Raising a lower bound with T1 and T2 operators, a few at a time: 5 electrons in 5 orbitals of CH₂=N···H···BeH with H1 1.14 Å from N and 1.68 Å from Be

The reacting complex CH₂=N···H···BeH, with H1 1.14 Å from N and 1.68 Å from Be, in a straight line. Bond lengths in Å: N–C 1.25. We keep 5 electrons in 5 localized ROHF/6-31G* orbitals of the doublet, and freeze the other 16. Filled in the mean field: 1 = σ(H1–N), 2 = π(N–C). Half filled: 3 = sp(N) − sp(Be). Empty: 4 = π*(N–C), 5 = σ*(N–H1–Be).

Let a_p and b_p remove an up and a down electron from orbital p, and E_pq = a_p†a_q + b_p†b_q. Then H = Σ h_pq E_pq + ½ Σ (pq|rs) (E_pq E_rs − δ_qr E_ps) is defined by these rounded integrals, with h_pq = h_qp and (pq|rs) = (qp|rs) = (rs|pq). Any others are set to zero. That can drop small repulsion integrals. With that and the rounding, this H is only a model of the active space. Energies are in millihartree.
h11 = −2531, h22 = −2003, h33 = −1486, h44 = −1651, h55 = −1460, h13 = −220, h15 = −36, h24 = −304, h35 = −325
(11|11) = 664, (11|22) = 412, (11|33) = 378, (11|44) = 408, (11|55) = 628, (22|22) = 503, (22|33) = 256, (22|44) = 505, (22|55) = 376, (33|33) = 391, (33|44) = 252, (33|55) = 390, (44|44) = 541, (44|55) = 374, (55|55) = 654
(12|12) = 18, (13|13) = 72, (14|14) = 18, (15|15) = 151, (23|23) = 4, (24|24) = 151, (25|25) = 10, (34|34) = 5, (35|35) = 64, (45|45) = 12
(11|13) = 83, (11|15) = −36, (11|24) = 117, (11|35) = 107, (22|13) = 86, (22|15) = 64, (22|24) = 41, (22|35) = 88, (33|13) = −26, (33|15) = −18, (33|24) = 47, (33|35) = −9, (44|13) = 88, (44|15) = 70, (44|24) = 18, (44|35) = 91, (55|13) = 46, (55|15) = −82, (55|24) = 108, (55|35) = 89
(12|14) = 17, (12|23) = 8, (12|25) = 11, (12|34) = 8, (12|45) = 12, (13|15) = 59, (13|24) = 38, (13|35) = 53, (14|23) = 7, (14|25) = 11, (14|34) = 8, (14|45) = 13, (15|24) = 36, (15|35) = 24, (23|25) = 6, (23|34) = 4, (23|45) = 6, (24|35) = 39, (25|34) = 6, (25|45) = 11, (34|45) = 7

E₀ is the lowest energy of this finite-basis H for N↑ = 3 up and N↓ = 2 down electrons. Write u_p = a_p†a_p and d_p = b_p†b_p for the occupations. ⟨H⟩ is linear in the moments, the expectation values of normal-ordered products, which make up the reduced density matrices (RDMs). As H is real, we can take the state to be real, so that a product and its adjoint have the same moment. Minimizing ⟨H⟩ over all values of the moments that meet a chosen set of necessary conditions is a semidefinite program, and gives a lower bound (the variational 2-RDM method, or bootstrap).

The N-representability conditions that we impose are:
- Sum rules: ⟨(N↑ − 3)X⟩ = ⟨(N↓ − 2)X⟩ = 0, where X is 1, a_p†a_q or b_p†b_q.
- The square O†O has ⟨O†O⟩ ≥ 0 for every real combination O of the operators in a chosen basis, so that their moment matrix ⟨A†B⟩ is positive semidefinite. It has a block for each way of changing N↑ and N↓: a†a (with b†b and 1), a†b, b†a, aa, ba, bb, a†a†, a†b†, b†b†, a, b, a† and b†. Complete blocks give the P (pair), Q (hole pair) and G (particle–hole) conditions.

For a cubic operator O, the three-body terms cancel in the anticommutator {O†, O} = O†O + OO†, which we take as its square. So ⟨{O†, O}⟩ ≥ 0 is one more condition on the same moments (Erdahl). Cubic operators in the basis get blocks of their own, with entries ⟨{A†, B}⟩. The blocks are a†aa (with b†ba), b†bb (with a†ba), a†bb and b†aa, which if complete give the T2 condition, and aaa, baa, bba and bbb, which give T1. As in the T2′ condition, blocks a†aa and b†bb can also take linear operators L′ and L″, through ⟨(O + L′)†(O + L′) + (O + L″)(O + L″)†⟩ ≥ 0. We still write this as ⟨{O†, O}⟩, counting L′ and L″ among O's terms and marking them, as in a1′ and a1″.

This H is small enough to diagonalize, so we do that first. To make a trial state, we take the main kets of the exact lowest state, and optimize and round their amplitudes. This trial state, which we don't normalize, gives an upper bound. In its kets, pq creates the singlet pair a_p†b_q† + a_q†b_p†, pp creates a_p†b_p†, and a lone p creates a_p†.
ψ = 500|11 22 3⟩ − 98|11 44 3⟩ − 38|22 55 3⟩ + 27|22 35 1⟩ + 19|22 33 5⟩ + 12|11 34 2⟩ + 11|15 22 3⟩ + 10|22 33 1⟩ − 8|11 24 5⟩ + 8|24 33 1⟩ + 8|44 55 3⟩ − 7|12 33 4⟩ + 7|12 45 3⟩ + 6|22 55 1⟩ − 6|35 44 1⟩ + 5|11 45 2⟩ − 5|22 44 3⟩ + 4|11 24 3⟩ − 4|33 44 5⟩ − 3|15 24 3⟩ + 3|22 44 1⟩ + 2|11 33 5⟩ − 2|11 55 3⟩ − 2|15 44 3⟩ − 2|44 55 1⟩
Its energy is U ≈ −6636.948, and its correlation energy, counted from its first ket, is 54. The orbitals hold 1.98, 1.92, 1.00, 0.08 and 0.02 electrons. By the gap we mean U minus the lower bound, and by a gain or loss a rise or fall of the lower bound. We also use E₀ to judge our progress and decide when to stop.

We start with every linear and quadratic operator in the basis. The bound is then −6639.392.

At each step we look for single operators or small groups that would rule out the current minimizer, and shortlist them, mainly by cheap estimates that use ψ. We try each candidate by solving again, and keep the one that raises the bound most per operator. Those that we show or work through are picked afterwards: the winner, and a sample that favours large gains and violations. Choices are made before rounding, and ties or very near ties are broken arbitrarily. Gains, losses and computed bounds follow from the rounded gaps, so a very small gain or loss shows as zero. Moments, matrix entries, weights and other diagnostics are each rounded from unrounded values, so they can disagree in the last digits, or show as zero when small. Numbers are computed in floating point unless they are called proved. Proved bounds are rounded outwards, and the windows between them come from the printed numbers, as do percentages. By the minimizer we mean the optimal moments, taken near their analytic centre if they aren't unique.

The dual solution is a certificate: it writes ⟨H⟩ as the bound plus nonnegative terms, such as weighted squares. A term's slack is its value in ψ, so the slacks add up to the gap and show where the bound, or ψ, falls short. In a tight certificate, an operator's square can therefore have a large weight only if the operator nearly annihilates ψ. A certificate's split into squares isn't unique, so squares that we quote in different places can come from different splits.

Step 1. The gap is 2.444. We try 27 candidates, and show 7.
Terms with most slack, taking at most one from each block: the square of b1†b2 − 0.94 a4†a5 − 0.8 b4†b5 + 0.73 a1†a2 + … with weight 34 has 0.7; the square of b1a5 − 0.48 b5a1 − 0.41 b5a3 − 0.33 b3a1 + … with weight 177 has 0.15.
The off-diagonal moments that lower the minimizer's energy most, relative to ψ, are ⟨a3†a5⟩ = 0.005 (0.002 in ψ; coefficient −650 in ⟨H⟩, counting every term with this moment), ⟨a1†b1†b5a5⟩ = −0.082 (−0.075 in ψ; coefficient 302 in ⟨H⟩) and ⟨a3†b2†b4a5⟩ = −0.036 (−0.025 in ψ; coefficient 78 in ⟨H⟩).
Gains from some candidates: a1†b3b1, a1†b5b1, a2†b4b1, a2†b3b2 and a3†b5b1 → 0.220; b1†a5a1, b1†a5a3, b2†a4a1, b4†a2a1 and b5†a3a1 → 0.173; b3†a5a1, b4†a5a2, b4†a4a3, b5†a5a1 and b5†a5a3 → 0.226; b3†a5a1, b4†a5a2, b5†a5a1 and b5†a5a3 → 0.160; b2a5a1, b2a5a3, b4a5a3 and b1a5a4 → 0.053; b2a5a1, b2a5a3 and b1a5a4 → 0.037; b2b1a4 → 0.000.
A larger group can help where its members can't. So when progress is slow, we may also add many of a block's operators at once, and repeatedly drop those that the certificate needs least. Of the groups along the way that are small enough for one step (never over 14) and keep over 15% of the gain that the pruning starts with, we take the one that gains most per operator. Blocks that are hardly violated or lack fewer than four operators are left out. A dash means that the operators added gain too little to be worth pruning, or that pruning left no such group. In blocks a†aa and b†bb the pruning starts from only 64 of the missing operators.
block | lowest eigenvalue if complete | missing operators | gain from all | group left by pruning | its gain | per operator
a†aa | −0.0067 | 185 | 2.335 | u1a3, u1a5, a1†a5a3, a2†a4a1, a2†a4a3, u3a1, d1a3, b1†b2a4, d1a5, b1†b5a5, b2†b4a3, a5″ | 0.350 | 0.029
b†bb | −0.0068 | 185 | 2.340 | a4†b3a2, a5†b1a1, a5†b4a2, u5b1, d1b3, d1b5, b4†b3b2, b4†b5b2, b1″ | 0.255 | 0.028
a†bb | −0.0036 | 50 | 1.004 | a1†b3b1, a1†b5b1, a2†b4b1, a2†b3b2, a3†b5b1, a5†b5b1, a5†b5b3 | 0.318 | 0.045
b†aa | −0.0034 | 50 | 1.058 | b1†a3a1, b1†a5a1, b2†a4a1, b2†a4a3, b3†a3a1, b4†a4a1, b4†a3a2, b4†a5a2, b5†a5a1, b5†a5a3 | 0.449 | 0.045
baa | −0.0033 | 50 | 1.962 | – | – | –
bba | −0.0036 | 50 | 1.815 | b4b1a1, b5b2a1, b4b1a2, b5b1a2, b3b2a2, b4b2a2, b4b1a3, b2b1a4, b4b2a4, b4b3a4, b5b3a4, b2b1a5, b5b4a5 | 0.584 | 0.045
We keep a1†b3b1, a1†b5b1, a2†b4b1, a2†b3b2, a3†b5b1, a5†b5b1 and a5†b5b3.

Step 2. The gap is 2.126. We try 48 candidates, and show 4.
Slack in each block or other part of the certificate, leaving out any that rounds to zero: a†a 1.44, a†b 0.13, b†a 0.05, ba 0.20, bb 0.05, a†a† 0.03, a†b† 0.15, a†bb 0.08.
Gains from some candidates: b3†b2a4 → 0.000; a2†b2b1 → 0.011; a4†b4b3 → 0.007; b4b2a2 and b2b1a5 → 0.042.
We again add many operators at once and prune them. In blocks a†aa and b†bb the pruning starts from only 64 of the missing operators.
block | lowest eigenvalue if complete | missing operators | gain from all | group left by pruning | its gain | per operator
a†aa | −0.0060 | 185 | 2.017 | a2†a4a1, u2a5, a2†a4a3, u3a1, u3a5, u4a5, b1†b4a2, d1a5, b1†b3a5, b1†b5a5, b2†b4a3, b2†b1a4, a5′ | 0.269 | 0.021
b†bb | −0.0051 | 185 | 2.022 | a1†b1a3, a1†b5a3, a1†b5a5, u3b1, u3b5, a5†b1a1, a5†b2a4, u5b1, d1b5, d2b1, b2†b4b1, d4b1, b5′ | 0.107 | 0.0082
a†bb | −0.0025 | 43 | 0.686 | a1†b5b3, a2†b4b3, a2†b5b4, a3†b5b3, a4†b4b1, a4†b3b2, a4†b4b3 | 0.210 | 0.030
b†aa | −0.0029 | 50 | 0.784 | b1†a3a1, b1†a5a1, b2†a4a1, b2†a3a2, b2†a5a2, b2†a4a3, b3†a3a1, b4†a4a1, b4†a3a2, b4†a5a2, b4†a5a4, b5†a5a1, b5†a5a3 | 0.292 | 0.022
baa | −0.0030 | 50 | 1.664 | b1a3a1, b5a3a1, b1a5a1, b3a5a1, b2a3a2, b4a4a3, b1a5a3, b3a5a3, b2a5a4 | 0.275 | 0.031
bba | −0.0030 | 50 | 1.497 | b4b1a1, b5b2a1, b4b1a2, b5b1a2, b3b2a2, b4b2a2, b4b1a3, b2b1a4, b4b2a4, b4b3a4, b5b3a4, b2b1a5 | 0.281 | 0.023
We keep b1a3a1, b5a3a1, b1a5a1, b3a5a1, b2a3a2, b4a4a3, b1a5a3, b3a5a3 and b2a5a4.

If a square averages to −v at the minimizer, forcing it up to zero should raise the bound by about kv²/2, where k is its stiffness. A new operator often gains more than that, since it allows other squares too. One extra solve gives the stiffness of every square: 1/k = gᵀ(∇²Φ)⁻¹g, where g is the gradient of that average with respect to the independent moments, and Φ = −μ Σ log det is the interior-point solver's barrier, summed over the blocks and scalar inequalities, at the central path's point with μ = gap/200.

Step 3. The gap is 1.851. We try 29 candidates, and show 12.
(a) For A = b1†b4a2,
⟨{A†, A}⟩ = ⟨d1⟩ − ⟨u2d1⟩ + ⟨u2d4⟩ − ⟨d1d4⟩ = −0.00038
So O = A has ⟨{O†, O}⟩ = −0.00038, against 0.00077 in ψ.
Adding b1†b4a2 would give the enlarged matrix the lowest eigenvalue −0.00038, whose eigenvector's square has stiffness 26000, which suggests a gain of 0.002. It gains 0.001.
(b) The minimizer has ⟨u3b1†b3⟩ = −0.0216 (−0.0197 in ψ; coefficient −52 in ⟨H⟩). For A = b1a5a3, B = b4a3a2 and C = b3a5a3,
⟨{A†, A}⟩ = 1 − ⟨u3⟩ − ⟨u5⟩ − ⟨d1⟩ + ⟨u3u5⟩ + ⟨u3d1⟩ + ⟨u5d1⟩ = 0.0007
⟨{A†, B}⟩ = −⟨a2†b4†b1a5⟩ = 0.00088, ⟨{B†, B}⟩ = 1 − ⟨u2⟩ − ⟨u3⟩ − ⟨d4⟩ + ⟨u2u3⟩ + ⟨u2d4⟩ + ⟨u3d4⟩ = 0.0011
⟨{A†, C}⟩ = −⟨b1†b3⟩ + ⟨u3b1†b3⟩ + ⟨u5b1†b3⟩ = −0.0008, ⟨{B†, C}⟩ = −⟨a2†b4†b3a5⟩ = 0.0008, ⟨{C†, C}⟩ = 1 − ⟨u3⟩ − ⟨u5⟩ − ⟨d3⟩ + ⟨u3u5⟩ + ⟨u3d3⟩ + ⟨u5d3⟩ = 0.0015
So O = A − 0.9B + 0.7C has ⟨{O†, O}⟩ = −0.0014, against 0.0012 in ψ.
Adding b4a3a2 would give eigenvalue −0.00074 and stiffness 85000, so we expect 0.023. It gains 0.046.
(c) The minimizer has ⟨u5⟩ = 0.0131 (0.0122 in ψ). For A = b1a5a1, B = b1a5a3, C = b5a3a1 and D = b4a5a4,
⟨{A†, A}⟩ = 1 − ⟨u1⟩ − ⟨u5⟩ − ⟨d1⟩ + ⟨u1u5⟩ + ⟨u1d1⟩ + ⟨u5d1⟩ = 0.00078
⟨{A†, B}⟩ = −⟨a1†a3⟩ + ⟨u5a1†a3⟩ + ⟨d1a1†a3⟩ = −0.00043, ⟨{B†, B}⟩ = 1 − ⟨u3⟩ − ⟨u5⟩ − ⟨d1⟩ + ⟨u3u5⟩ + ⟨u3d1⟩ + ⟨u5d1⟩ = 0.00075
⟨{A†, C}⟩ = ⟨a3†b5†b1a5⟩ = 0.00048, ⟨{B†, C}⟩ = −⟨a1†b5†b1a5⟩ = 0.00048, ⟨{C†, C}⟩ = 1 − ⟨u1⟩ − ⟨u3⟩ − ⟨d5⟩ + ⟨u1u3⟩ + ⟨u1d5⟩ + ⟨u3d5⟩ = 0.0015
⟨{A†, D}⟩ = ⟨a1†b1†b4a4⟩ = −0.017, ⟨{B†, D}⟩ = ⟨a3†b1†b4a4⟩ = −0.014, ⟨{C†, D}⟩ = 0, ⟨{D†, D}⟩ = 1 − ⟨u4⟩ − ⟨u5⟩ − ⟨d4⟩ + ⟨u4u5⟩ + ⟨u4d4⟩ + ⟨u5d4⟩ = 0.95
So O = A + 0.9B − 0.5C + 0.03D has ⟨{O†, O}⟩ = −0.00084, against 0.00029 in ψ.
Adding b4a5a4 would give eigenvalue −0.00060 and stiffness 230000, so we expect 0.041. It gains 0.085.
Gains from other candidates: a1†b4b2 → 0.020; a3†b4b2 → 0.028; a5†b4b2 → 0.006; b2a4a1 → 0.039; b3a4a2 → 0.011; b5a4a2 → 0.006; b2a5a2 → 0.071; b4a5a2 → 0.030; b4b2a2 and b2b1a5 → 0.039.
We keep b4a5a4, which takes three electrons from π*(N–C) and σ*(N–H1–Be).

Step 4. The gap is 1.766. We try 30 candidates, and show 8.
Terms with most slack: the square of a4†a5 − 0.75 a3†a2 − 0.71 b1†b2 + 0.62 b4†b3 + … with weight 21 has 0.33; the square of a1†b5b1 + 0.94 a1†b3b1 + 0.91 a3†b5b1 − 0.68 a2†b3b2 + … with weight 83 has 0.09.
(a) The minimizer has ⟨d3⟩ = 0.0086 (0.0065 in ψ) and ⟨u5⟩ = 0.0130 (0.0122 in ψ). For A = b3a5a3, B = b5a5a1 and C = b1a3a1,
⟨{A†, A}⟩ = 1 − ⟨u3⟩ − ⟨u5⟩ − ⟨d3⟩ + ⟨u3u5⟩ + ⟨u3d3⟩ + ⟨u5d3⟩ = 0.00141
⟨{A†, B}⟩ = ⟨a1†b5†b3a3⟩ = −0.00079, ⟨{B†, B}⟩ = 1 − ⟨u1⟩ − ⟨u5⟩ − ⟨d5⟩ + ⟨u1u5⟩ + ⟨u1d5⟩ + ⟨u5d5⟩ = 0.0002
⟨{A†, C}⟩ = −⟨a1†b1†b3a5⟩ = 0.036, ⟨{B†, C}⟩ = ⟨a3†b1†b5a5⟩ = −0.009, ⟨{C†, C}⟩ = 1 − ⟨u1⟩ − ⟨u3⟩ − ⟨d1⟩ + ⟨u1u3⟩ + ⟨u1d1⟩ + ⟨u3d1⟩ = 0.98
So O = A + 0.9B − 0.03C has ⟨{O†, O}⟩ = −0.00064, against 0.00015 in ψ.
Adding b5a5a1 would give eigenvalue −0.00046 and stiffness 430000, so we expect 0.045. It gains 0.054.
(b) The minimizer has ⟨u3d4⟩ = 0.0387 (0.0379 in ψ). For A = a3†b4b2,
⟨{A†, A}⟩ = ⟨u3⟩ − ⟨u3d2⟩ − ⟨u3d4⟩ + ⟨d2d4⟩ = −0.00030
So O = A has ⟨{O†, O}⟩ = −0.00030, against 0.00044 in ψ.
Adding a3†b4b2 would give eigenvalue −0.00036 and stiffness 130000, so we expect 0.008. It gains 0.014.
(c) The minimizer has ⟨u3b1†b3⟩ = −0.0218 (−0.0197 in ψ; coefficient −52 in ⟨H⟩) and ⟨u3u5⟩ = 0.0074 (0.0082 in ψ). For A = b1a5a3, B = b3a5a3 and C = b2a4a3,
⟨{A†, A}⟩ = 1 − ⟨u3⟩ − ⟨u5⟩ − ⟨d1⟩ + ⟨u3u5⟩ + ⟨u3d1⟩ + ⟨u5d1⟩ = 0.0008
⟨{A†, B}⟩ = −⟨b1†b3⟩ + ⟨u3b1†b3⟩ + ⟨u5b1†b3⟩ = −0.00074, ⟨{B†, B}⟩ = 1 − ⟨u3⟩ − ⟨u5⟩ − ⟨d3⟩ + ⟨u3u5⟩ + ⟨u3d3⟩ + ⟨u5d3⟩ = 0.0014
⟨{A†, C}⟩ = ⟨a4†b2†b1a5⟩ = −0.00127, ⟨{B†, C}⟩ = ⟨a4†b2†b3a5⟩ = −0.0010, ⟨{C†, C}⟩ = 1 − ⟨u3⟩ − ⟨u4⟩ − ⟨d2⟩ + ⟨u3u4⟩ + ⟨u3d2⟩ + ⟨u4d2⟩ = 0.0027
So O = A + 0.7B + 0.6C has ⟨{O†, O}⟩ = −0.00094, against 0.00065 in ψ.
Adding b2a4a3 would give eigenvalue −0.00084 and stiffness 50000, so we expect 0.018. It gains 0.031.
Gains from other candidates: b1†b4a2 → 0.001; b4a2a1 → 0.016; b3a3a1 → 0.004; b2a5a2, b2a4a3 and b5a5a3 → 0.104; b5a5a3 → 0.049.
We keep b5a5a1, which takes three electrons from σ(H1–N) and σ*(N–H1–Be). Since b5a5a1 takes an electron from the nearly empty σ*(N–H1–Be), and its adjoint puts an electron into the nearly full σ(H1–N), both nearly annihilate ψ, and its square averages to only 0.0004 there. The new certificate has b5a5a1 in the square of b5a5a1 + 0.94 b3a5a3 + 0.29 b2a5a4 − 0.23 b1a5a1 + …, with weight 109, and its cross terms with b5a5a1 supply −51 of the coefficient −72 of ⟨u1b1†b5⟩ in ⟨H⟩.

Step 5. The gap is 1.712. We try 30 candidates, and show 9.
The minimizer has ⟨u3d4⟩ = 0.0386 (0.0379 in ψ). For A = a3†b4b2,
⟨{A†, A}⟩ = ⟨u3⟩ − ⟨u3d2⟩ − ⟨u3d4⟩ + ⟨d2d4⟩ = −0.00031
So O = A has ⟨{O†, O}⟩ = −0.00031, against 0.00044 in ψ.
Adding a3†b4b2 would give eigenvalue −0.00043 and stiffness 120000, so we expect 0.011. It gains 0.018.
Other candidates:
add | lowest eigenvector of the enlarged matrix | eigenvalue −v | eigenvector's square in ψ | k | kv²/2 | gain
b1†b4a2 | b1†b4a2 | −0.00063 | 0.00077 | 26000 | 0.005 | 0.004
a4†b4b3 | 0.8 a4†b4b3 + 0.5 a5†b5b3 + 0.3 a1†b3b1 + 0.1 a2†b3b2 + … | −0.00043 | 0.00043 | 82000 | 0.008 | 0.013
a5†b3b1 | 0.7 a1†b3b1 + 0.4 a1†b5b1 − 0.3 a2†b3b2 − 0.3 a5†b3b1 + … | −0.000082 | 0.00053 | 300000 | 0.001 | 0.004
b2a2a1, b4a4a1, b4a5a2 | 0.9 b4a5a2 + 0.3 b4a4a1 + 0.3 b4a4a3 − 0.1 b5a5a1 + … | −0.0018 | 0.00018 | 53000 | 0.086 | 0.253
b4a4a1, b4a5a2 | 0.8 b4a5a2 + 0.5 b4a4a3 + 0.2 b3a5a3 + 0.1 b4a4a1 + … | −0.0016 | 0.00014 | 53000 | 0.068 | 0.158
b4a5a2 | 0.7 b4a5a2 + 0.6 b4a4a3 + 0.2 b3a5a3 + 0.2 b5a5a1 + … | −0.0010 | 0.00037 | 68000 | 0.034 | 0.055
b5a5a3 | 0.8 b5a5a3 + 0.5 b3a5a1 − 0.1 b5a5a1 − 0.1 b4a4a3 + … | −0.00044 | 0.00019 | 110000 | 0.011 | 0.036
b2b1a2, b4b1a4, b4b2a5 | 0.9 b4b2a5 + 0.4 b4b1a4 + 0.05 b2b1a2 | −0.0014 | 0.00038 | 74000 | 0.073 | 0.082
We keep b2a2a1, b4a4a1 and b4a5a2. To see why b4a4a1 and b2a2a1 go together, note that b4a4a1|11 44 3⟩ = b2a2a1|11 22 3⟩. These kets have amplitudes −98 and 500 in ψ, so they cancel in b4a4a1 + 0.2 b2a2a1. Its square averages to 0.0068 in ψ, against 0.044 for b4a4a1 alone. The new certificate has b2a2a1 in the square of b4a5a2 − 0.99 b5a5a1 + 0.73 b4a4a1 + 0.23 b3a5a1 + 0.11 b2a2a1 + …, with weight 79, and its cross terms with b2a2a1 supply 4.2 of the coefficient 12 of ⟨a2†b2†b3a5⟩ in ⟨H⟩.

Step 6. The gap is 1.459. We try 30 candidates, and show 8.
Slack by part: a†a 0.75, a†b 0.10, b†a 0.07, ba 0.15, bb 0.04, a†a† 0.03, a†b† 0.06, a†bb 0.11, baa 0.15.
The minimizer has ⟨u3b1†b3⟩ = −0.024 (−0.020 in ψ; coefficient −52 in ⟨H⟩). For A = b4a3a2, B = b1a5a3, C = b3a5a3 and D = b4a4a3,
⟨{A†, A}⟩ = 1 − ⟨u2⟩ − ⟨u3⟩ − ⟨d4⟩ + ⟨u2u3⟩ + ⟨u2d4⟩ + ⟨u3d4⟩ = 0.00109
⟨{A†, B}⟩ = −⟨a2†b4†b1a5⟩ = 0.00078, ⟨{B†, B}⟩ = 1 − ⟨u3⟩ − ⟨u5⟩ − ⟨d1⟩ + ⟨u3u5⟩ + ⟨u3d1⟩ + ⟨u5d1⟩ = 0.00095
⟨{A†, C}⟩ = −⟨a2†b4†b3a5⟩ = 0.00062, ⟨{B†, C}⟩ = −⟨b1†b3⟩ + ⟨u3b1†b3⟩ + ⟨u5b1†b3⟩ = −0.00065, ⟨{C†, C}⟩ = 1 − ⟨u3⟩ − ⟨u5⟩ − ⟨d3⟩ + ⟨u3u5⟩ + ⟨u3d3⟩ + ⟨u5d3⟩ = 0.0015
⟨{A†, D}⟩ = ⟨a2†a4⟩ − ⟨u3a2†a4⟩ − ⟨d4a2†a4⟩ = −0.0032, ⟨{B†, D}⟩ = ⟨a4†b4†b1a5⟩ = −0.0003, ⟨{C†, D}⟩ = ⟨a4†b4†b3a5⟩ = 0.0021, ⟨{D†, D}⟩ = 1 − ⟨u3⟩ − ⟨u4⟩ − ⟨d4⟩ + ⟨u3u4⟩ + ⟨u3d4⟩ + ⟨u4d4⟩ = 0.040
So O = A − 0.9B − 0.7C + 0.1D has ⟨{O†, O}⟩ = −0.0010, against 0.0010 in ψ.
Adding b4a3a2 would give eigenvalue −0.00092 and stiffness 56000, so we expect 0.024. It gains 0.052.
Other candidates:
add | eigenvector | −v | in ψ | k | kv²/2 | gain
a2†b2b1 | 0.5 a2†b3b2 − 0.5 a3†b5b1 − 0.4 a1†b5b1 − 0.4 a2†b2b1 + … | −0.00022 | 0.00040 | 93000 | 0.002 | 0.007
a2†b5b2 | 0.7 a3†b5b1 + 0.5 a2†b5b2 + 0.4 a1†b5b1 − 0.3 a5†b5b1 + … | −0.000065 | 0.00036 | 93000 | <0.001 | 0.000
a3†b3b1 | 0.7 a3†b5b1 + 0.5 a3†b3b1 + 0.4 a1†b3b1 + 0.3 a5†b5b3 + … | −0.00035 | 0.00068 | 170000 | 0.010 | 0.027
a3†b4b2 | 0.5 a1†b3b1 − 0.5 a3†b4b2 + 0.4 a1†b5b1 + 0.4 a3†b5b1 + … | −0.00011 | 0.00032 | 550000 | 0.003 | 0.011
b5a4a2 | 0.5 b5a4a2 + 0.5 b4a4a1 + 0.4 b4a5a2 − 0.3 b2a5a4 + … | −0.00042 | 0.00037 | 290000 | 0.026 | 0.046
b2a4a3 | 0.7 b3a5a3 + 0.5 b2a4a3 + 0.3 b2a5a4 − 0.3 b4a4a3 + … | −0.00068 | 0.00035 | 44000 | 0.010 | 0.027
b4b2a2 | b4b2a2 | −0.00019 | 0.00016 | 220000 | 0.004 | 0.005
We keep b4a3a2, which takes three electrons from π(N–C), sp(N) − sp(Be) and π*(N–C). Since b4a3a2 takes an electron from the nearly empty π*(N–C), and its adjoint puts an electron into the nearly full π(N–C), both nearly annihilate ψ, and its square averages to only 0.0012 there. The new certificate has b4a3a2 in the square of b1a5a1 − 0.96 b5a3a1 + 0.67 b1a5a3 − 0.39 b4a3a2 − 0.33 b4a5a2 + …, with weight 116, and its cross terms with b4a3a2 supply 29 of the coefficient 164 of ⟨u2a3†a5⟩ in ⟨H⟩.

Step 7. The gap is 1.407. We try 28 candidates, and show 6.
add | eigenvector | −v | in ψ | k | kv²/2 | gain
a3†b3b1 | 0.7 a3†b5b1 + 0.5 a3†b3b1 + 0.4 a1†b3b1 + 0.3 a5†b5b3 + … | −0.00035 | 0.00064 | 180000 | 0.011 | 0.028
b1a4a2, b5a4a2, b2a5a2 | 0.7 b1a4a2 + 0.3 b2a5a2 + 0.3 b4a5a2 + 0.3 b5a4a2 + … | −0.0012 | 0.00028 | 100000 | 0.072 | 0.131
b1a4a2, b2a5a2 | 0.8 b1a4a2 + 0.4 b2a5a2 + 0.3 b4a5a2 − 0.2 b1a5a1 + … | −0.0010 | 0.00028 | 99000 | 0.050 | 0.092
b5a4a2 | 0.5 b5a4a2 + 0.4 b4a4a1 + 0.4 b4a5a2 − 0.3 b5a5a1 + … | −0.00047 | 0.00032 | 180000 | 0.020 | 0.047
b5a5a3 | 0.9 b5a5a3 + 0.4 b3a5a1 − 0.2 b4a4a1 + 0.2 b4a4a3 + … | −0.00054 | 0.00032 | 110000 | 0.016 | 0.047
b4b2a2 | b4b2a2 | −0.00022 | 0.00016 | 220000 | 0.005 | 0.007
We keep b5a4a2, which takes three electrons from π(N–C), π*(N–C) and σ*(N–H1–Be). The new certificate has b5a4a2 in the square of b5a5a1 + 0.62 b3a5a3 + 0.58 b2a5a4 − 0.48 b5a4a2 + …, with weight 101.

Step 8. The gap is 1.360. We try 29 candidates, and show 9.
(a) The minimizer has ⟨a2†b3†b4a3⟩ = −0.0083 (−0.0052 in ψ; coefficient 8 in ⟨H⟩). For A = a3†b5b1, B = a3†b3b1, C = a1†b3b1 and D = a2†b4b1,
⟨{A†, A}⟩ = ⟨u3⟩ − ⟨u3d1⟩ − ⟨u3d5⟩ + ⟨d1d5⟩ = 0.00342
⟨{A†, B}⟩ = −⟨u3b3†b5⟩ + ⟨d1b3†b5⟩ = −0.00423, ⟨{B†, B}⟩ = ⟨u3⟩ − ⟨u3d1⟩ − ⟨u3d3⟩ + ⟨d1d3⟩ = 0.00762
⟨{A†, C}⟩ = −⟨a1†b5†b3a3⟩ = 0.00050, ⟨{B†, C}⟩ = ⟨a1†a3⟩ − ⟨d1a1†a3⟩ − ⟨d3a1†a3⟩ = −0.00063, ⟨{C†, C}⟩ = ⟨u1⟩ − ⟨u1d1⟩ − ⟨u1d3⟩ + ⟨d1d3⟩ = 0.0020
⟨{A†, D}⟩ = −⟨a2†b5†b4a3⟩ = 0.00213, ⟨{B†, D}⟩ = −⟨a2†b3†b4a3⟩ = 0.0083, ⟨{C†, D}⟩ = −⟨a1†b4†b3a2⟩ = 0.0045, ⟨{D†, D}⟩ = ⟨u2⟩ − ⟨u2d1⟩ − ⟨u2d4⟩ + ⟨d1d4⟩ = 0.0467
So O = A + 0.8B + 0.5C − 0.2D has ⟨{O†, O}⟩ = −0.00052, against 0.0015 in ψ.
Adding a3†b3b1 would give eigenvalue −0.00043 and stiffness 160000, so we expect 0.015. It gains 0.032.
(b) The minimizer has ⟨u3u5⟩ = 0.0073 (0.0082 in ψ) and ⟨u3d5⟩ = 0.0065 (0.0074 in ψ). For A = b5a5a3, B = b3a5a1 and C = b1a3a1,
⟨{A†, A}⟩ = 1 − ⟨u3⟩ − ⟨u5⟩ − ⟨d5⟩ + ⟨u3u5⟩ + ⟨u3d5⟩ + ⟨u5d5⟩ = 0.00616
⟨{A†, B}⟩ = ⟨a1†b3†b5a3⟩ = −0.00483, ⟨{B†, B}⟩ = 1 − ⟨u1⟩ − ⟨u5⟩ − ⟨d3⟩ + ⟨u1u5⟩ + ⟨u1d3⟩ + ⟨u5d3⟩ = 0.0035
⟨{A†, C}⟩ = −⟨a1†b1†b5a5⟩ = 0.0787, ⟨{B†, C}⟩ = ⟨a3†b1†b3a5⟩ = −0.0564, ⟨{C†, C}⟩ = 1 − ⟨u1⟩ − ⟨u3⟩ − ⟨d1⟩ + ⟨u1u3⟩ + ⟨u1d1⟩ + ⟨u3d1⟩ = 0.98
So O = A + 0.5B − 0.05C has ⟨{O†, O}⟩ = −0.00040, against 0.00035 in ψ.
Adding b5a5a3 would give eigenvalue −0.00056 and stiffness 110000, so we expect 0.017. It gains 0.050.
Gains from other candidates: a3†b4b2 → 0.018; a3†b5b3 → 0.016; b4a2a1 → 0.022; b1a4a2 → 0.017; b2a5a2 → 0.006; b2a4a3 → 0.031; b4b2a2 → 0.006.
We keep b5a5a3, which takes three electrons from sp(N) − sp(Be) and σ*(N–H1–Be).

Step 9. The gap is 1.310. We try 28 candidates, and show 10.
Terms with most slack: the square of a3†a5 + 0.95 a2†a4 + 0.88 b2†b4 − 1.3 + … with weight 138 has 0.24; the square of a1†b3b1 + 0.92 a3†b5b1 + 0.91 a1†b5b1 + 0.76 a5†b5b3 + … with weight 104 has 0.12; the square of b5a1 + 0.79 b5a3 − 0.58 b1a5 − 0.42 b3a3 + … with weight 64 has 0.08.
(a) For A = a3†b4b2, B = a1†b3b1, C = a1†b5b1 and D = a2†b4b1,
⟨{A†, A}⟩ = ⟨u3⟩ − ⟨u3d2⟩ − ⟨u3d4⟩ + ⟨d2d4⟩ = 0.000212
⟨{A†, B}⟩ = 0, ⟨{B†, B}⟩ = ⟨u1⟩ − ⟨u1d1⟩ − ⟨u1d3⟩ + ⟨d1d3⟩ = 0.00208
⟨{A†, C}⟩ = 0, ⟨{B†, C}⟩ = −⟨u1b3†b5⟩ + ⟨d1b3†b5⟩ = −0.00187, ⟨{C†, C}⟩ = ⟨u1⟩ − ⟨u1d1⟩ − ⟨u1d5⟩ + ⟨d1d5⟩ = 0.00566
⟨{A†, D}⟩ = −⟨a2†b2†b1a3⟩ = −0.00235, ⟨{B†, D}⟩ = −⟨a1†b4†b3a2⟩ = 0.00449, ⟨{C†, D}⟩ = −⟨a1†b4†b5a2⟩ = 0.00366, ⟨{D†, D}⟩ = ⟨u2⟩ − ⟨u2d1⟩ − ⟨u2d4⟩ + ⟨d1d4⟩ = 0.0466
So O = A − 0.4B − 0.2C + 0.1D has ⟨{O†, O}⟩ = −0.000038, against 0.00048 in ψ.
Adding a3†b4b2 would give eigenvalue −0.00019 and stiffness 330000, so we expect 0.006. It gains 0.022.
(b) For A = b4b2a2 and B = b4b1a1,
⟨{A†, A}⟩ = 1 − ⟨u2⟩ − ⟨d2⟩ − ⟨d4⟩ + ⟨u2d2⟩ + ⟨u2d4⟩ + ⟨d2d4⟩ = −0.00022
⟨{A†, B}⟩ = ⟨a1†b1†b2a2⟩ = 0.0029, ⟨{B†, B}⟩ = 1 − ⟨u1⟩ − ⟨d1⟩ − ⟨d4⟩ + ⟨u1d1⟩ + ⟨u1d4⟩ + ⟨d1d4⟩ = 0.044
So O = A − 0.1B has ⟨{O†, O}⟩ = −0.00036, against 0.00014 in ψ.
Adding b4b1a1 and b4b2a2 would give eigenvalue −0.00042 and stiffness 220000, so we expect 0.019. They gain 0.023, and separately they gain 0.000 and 0.008.
Gains from other candidates: a2†b5b2 → 0.002; a3†b3b1 → 0.049; a4†b4b3 → 0.012; b4a2a1 → 0.026; b2a4a1 → 0.041; b1a4a2 → 0.017; b2a5a2 → 0.009; b2a4a3 → 0.035.
We keep a3†b3b1, which takes two electrons from σ(H1–N) and sp(N) − sp(Be) and puts one into sp(N) − sp(Be).

Step 10. The gap is 1.261. We try 29 candidates, and show 7.
(a) The minimizer has ⟨u4⟩ = 0.0431 (0.0396 in ψ) and ⟨d4⟩ = 0.0395 (0.0388 in ψ). For A = b4a3a2, B = b4a2a1 and C = b1a4a2,
⟨{A†, A}⟩ = 1 − ⟨u2⟩ − ⟨u3⟩ − ⟨d4⟩ + ⟨u2u3⟩ + ⟨u2d4⟩ + ⟨u3d4⟩ = 0.0013
⟨{A†, B}⟩ = ⟨a1†a3⟩ − ⟨u2a1†a3⟩ − ⟨d4a1†a3⟩ = 0.00079, ⟨{B†, B}⟩ = 1 − ⟨u1⟩ − ⟨u2⟩ − ⟨d4⟩ + ⟨u1u2⟩ + ⟨u1d4⟩ + ⟨u2d4⟩ = 0.0011
⟨{A†, C}⟩ = ⟨a3†b4†b1a4⟩ = −0.00136, ⟨{B†, C}⟩ = −⟨a1†b4†b1a4⟩ = 0.0008, ⟨{C†, C}⟩ = 1 − ⟨u2⟩ − ⟨u4⟩ − ⟨d1⟩ + ⟨u2u4⟩ + ⟨u2d1⟩ + ⟨u4d1⟩ = 0.0021
So O = A − 0.9B + 0.8C has ⟨{O†, O}⟩ = −0.0012, against 0.00062 in ψ.
Adding b4a2a1 and b1a4a2 would give eigenvalue −0.0010 and stiffness 81000, so we expect 0.041. They gain 0.059, and separately they gain 0.024 and 0.017.
(b) The minimizer has ⟨d3⟩ = 0.0093 (0.0065 in ψ) and ⟨u5⟩ = 0.0128 (0.0122 in ψ). For A = b3a5a1, B = b5a5a3, C = b2a4a1 and D = b4a5a2,
⟨{A†, A}⟩ = 1 − ⟨u1⟩ − ⟨u5⟩ − ⟨d3⟩ + ⟨u1u5⟩ + ⟨u1d3⟩ + ⟨u5d3⟩ = 0.00391
⟨{A†, B}⟩ = ⟨a1†b3†b5a3⟩ = −0.00498, ⟨{B†, B}⟩ = 1 − ⟨u3⟩ − ⟨u5⟩ − ⟨d5⟩ + ⟨u3u5⟩ + ⟨u3d5⟩ + ⟨u5d5⟩ = 0.00676
⟨{A†, C}⟩ = ⟨a4†b2†b3a5⟩ = −0.00100, ⟨{B†, C}⟩ = 0, ⟨{C†, C}⟩ = 1 − ⟨u1⟩ − ⟨u4⟩ − ⟨d2⟩ + ⟨u1u4⟩ + ⟨u1d2⟩ + ⟨u4d2⟩ = 0.0038
⟨{A†, D}⟩ = ⟨a1†b3†b4a2⟩ = −0.00055, ⟨{B†, D}⟩ = ⟨a2†b4†b5a3⟩ = −0.00044, ⟨{C†, D}⟩ = 0, ⟨{D†, D}⟩ = 1 − ⟨u2⟩ − ⟨u5⟩ − ⟨d4⟩ + ⟨u2u5⟩ + ⟨u2d4⟩ + ⟨u5d4⟩ = 0.0039
So O = A + 0.7B + 0.3C + 0.2D has ⟨{O†, O}⟩ = −0.00019, against 0.00019 in ψ.
Adding b2a4a1 would give eigenvalue −0.00046 and stiffness 140000, so we expect 0.015. It gains 0.040.
Gains from other candidates: a4†b4b3 → 0.026; b4a2a1 → 0.024; b4a2a1, b1a4a2 and b2a5a2 → 0.091; b1a4a2 → 0.017; b2a4a3 → 0.034.
We keep b2a4a1, which takes three electrons from σ(H1–N), π(N–C) and π*(N–C).

Step 11. The gap is 1.221. We try 45 candidates, and show 8.
add | eigenvector | −v | in ψ | k | kv²/2 | gain
a1†b5b3, a2†b4b3, a4†b3b2, a5†b3b1 | 0.6 a5†b3b1 − 0.5 a4†b3b2 + 0.5 a1†b3b1 − 0.3 a5†b5b3 + … | −0.0017 | 0.00045 | 76000 | 0.11 | 0.144
a4†b4b3 | 0.5 a5†b5b3 + 0.5 a1†b3b1 + 0.4 a3†b5b1 + 0.4 a4†b4b3 + … | −0.00024 | 0.00032 | 310000 | 0.009 | 0.021
b4a2a1 | 0.6 b4a2a1 − 0.5 b4a3a2 − 0.3 b4a5a2 − 0.3 b4a4a1 + … | −0.00046 | 0.00030 | 130000 | 0.014 | 0.020
b3a3a1 | 0.6 b3a5a1 − 0.4 b4a3a2 − 0.3 b3a3a1 + 0.3 b5a5a3 + … | −0.00012 | 0.00014 | 600000 | 0.004 | 0.013
b2a5a1, b3a5a2, b2a5a3, b1a5a4 | 0.8 b1a5a4 + 0.6 b2a5a1 + 0.2 b2a5a3 − 0.07 b3a5a2 | −0.0012 | 0.0011 | 40000 | 0.029 | 0.028
b1a4a2 | 0.7 b4a3a2 + 0.5 b1a4a2 + 0.3 b4a5a2 − 0.2 b2a5a4 + … | −0.00048 | 0.00013 | 88000 | 0.010 | 0.025
b2a4a3 | 0.4 b5a5a3 + 0.4 b4a3a2 − 0.4 b4a4a3 + 0.3 b2a4a3 + … | −0.00020 | 0.00014 | 310000 | 0.006 | 0.021
b4b2a1, b2b1a2, b4b1a4, b4b2a5 | 0.8 b4b2a5 + 0.5 b4b2a1 + 0.4 b4b1a4 + 0.07 b2b1a2 | −0.0010 | 0.00051 | 80000 | 0.040 | 0.041
We keep a1†b5b3, a2†b4b3, a4†b3b2 and a5†b3b1. Note that (a5†b3b1)†|22 55 3⟩ = (a1†b5b3)†|11 22 3⟩. These kets have amplitudes −38 and 500 in ψ, so they cancel in the adjoint of a5†b3b1 + 0.076 a1†b5b3. Its square averages to 0.0011 in ψ, against 0.0068 for a5†b3b1 alone.

Step 12. The gap is 1.077. We try 25 candidates, and show 9.
add | eigenvector | −v | in ψ | k | kv²/2 | gain
a3†b5b3 | 0.8 a5†b5b1 + 0.5 a5†b5b3 − 0.2 a4†b3b2 − 0.05 a3†b5b3 + … | −0.00023 | 0.00037 | 180000 | 0.005 | 0.006
a4†b4b1 | 0.5 a1†b3b1 − 0.5 a4†b3b2 + 0.5 a5†b3b1 − 0.4 a4†b4b1 + … | −0.00023 | 0.00036 | 130000 | 0.003 | 0.012
a4†b4b1, a4†b4b3, a4†b5b4 | 0.5 a4†b4b3 + 0.4 a5†b3b1 − 0.4 a4†b3b2 + 0.3 a1†b3b1 + … | −0.0010 | 0.00024 | 57000 | 0.029 | 0.082
a4†b4b3 | 0.5 a5†b3b1 + 0.5 a4†b4b3 − 0.3 a4†b3b2 + 0.3 a5†b5b3 + … | −0.00062 | 0.00024 | 87000 | 0.017 | 0.048
a5†b4b2 | 0.6 a5†b3b1 − 0.4 a4†b3b2 − 0.4 a5†b5b3 − 0.3 a5†b4b2 + … | −0.000064 | 0.00015 | 170000 | <0.001 | 0.003
b4a2a1 | 0.7 b4a2a1 − 0.5 b4a3a2 − 0.2 b4a4a1 − 0.2 b4a5a2 + … | −0.00059 | 0.00026 | 120000 | 0.021 | 0.038
b4a2a1, b1a4a2 | 0.6 b4a3a2 − 0.6 b4a2a1 + 0.4 b1a4a2 + 0.2 b4a5a2 + … | −0.0011 | 0.00009 | 76000 | 0.046 | 0.079
b3a3a1 | 0.6 b3a5a1 + 0.5 b5a5a3 + 0.4 b3a5a3 − 0.2 b3a3a1 + … | −0.000078 | 0.000079 | 710000 | 0.002 | 0.008
b4b1a1, b4b2a2 | b4b2a2 − 0.06 b4b1a1 | −0.00036 | 0.000046 | 230000 | 0.015 | 0.018
We keep a4†b4b3, which takes two electrons from sp(N) − sp(Be) and π*(N–C) and puts one into π*(N–C). The new certificate has a4†b4b3 in the square of a1†b3b1 + 0.89 a3†b5b1 + 0.65 a5†b5b3 + 0.27 a4†b4b3 − 0.24 a2†b4b1 + …, with weight 126, and its cross terms with a4†b4b3 supply 16 of the coefficient 76 of ⟨a2†b3†b1a4⟩ in ⟨H⟩.

At steps 3 and 8 we also tried adding many operators at once and pruning them, but got no better small group. With 31 operators added, the bound is −6637.977 and the gap is 1.029. We stop here to keep the program small.

To judge what completing one block would gain, we can add up kv²/2 over the negative eigenvectors that it would have at the last minimizer:
block | lowest eigenvalue | Σ kv²/2 | gain
a†aa | −0.0031 | 2.4 | 0.921
b†bb | −0.0033 | 2.3 | 0.925
a†bb | −0.0015 | 0.15 | 0.216
b†aa | −0.0012 | 0.12 | 0.221
aaa | 0 | 0 | 0.000
baa | −0.0020 | 0.33 | 0.581
bba | −0.0019 | 0.33 | 0.626
bbb | 0 | 0 | 0.000
Completing every cubic block would leave a gap of 0.084.

Call an orbital full if it holds over 1.5 electrons in ψ, empty if under 0.5, and otherwise half-full. This is what the bound loses when a whole class of operators is taken out of the basis, leaving aside the constant and any linear operators:
takes electrons from | puts them into | operators | loss
full, half-full | full | 2 | 0.342
empty, full | full | 2 | 0.364
empty, half-full | full | 2 | 0.166
full, half-full | half-full | 1 | 0.070
empty, full | half-full | 1 | 0.310
full, half-full | empty | 2 | 0.159
empty, half-full | empty | 2 | 0.167
empty, full | empty | 1 | 0.044
full, full, full | – | 1 | 0.121
full, full, half-full | – | 2 | 0.155
empty, full, half-full | – | 4 | 0.526
empty, full, full | – | 2 | 0.337
empty, empty, full | – | 5 | 0.478
empty, empty, half-full | – | 2 | 0.181
empty, half-full, half-full | – | 1 | 0.159
empty, empty, empty | – | 1 | 0.106

The sum-of-squares certificate for the conditions that we chose, rounded to rational numbers and verified in exact arithmetic, proves E₀ ≥ −6637.978. These are some of its main squares:
weight | operator | slack
187 | b5a5a1 + 0.68 b3a5a3 − 0.43 b4a4a1 − 0.42 b4a5a2 + … | 0.04
163 | b3a5a1 + 0.53 b5a5a3 − 0.37 b3a5a3 + 0.2 b1a5a3 + … | 0.01
142 | a1†b3b1 + 0.87 a3†b5b1 + 0.62 a1†b5b1 + 0.6 a5†b5b3 + … | 0.11
124 | b4a5a2 + 0.58 b4a4a3 + 0.41 b3a5a3 + 0.37 b2a5a4 + … | 0.02
97 | b2a5a4 + 0.52 b4a4a3 − 0.38 b5a4a2 − 0.25 b3a5a3 + … | 0.01
52 | a5†b3b1 − 0.78 a5†b5b3 − 0.59 a4†b3b2 − 0.39 a1†b5b1 + … | 0.03

With the trial state, we have proved −6637.978 ≤ E₀ ≤ −6636.948, a window of 1.030, or 1.9% of ψ's correlation energy. Our earlier diagonalization gave E₀ ≈ −6637.009, so the lower bound is off by 0.969 and the upper by 0.061.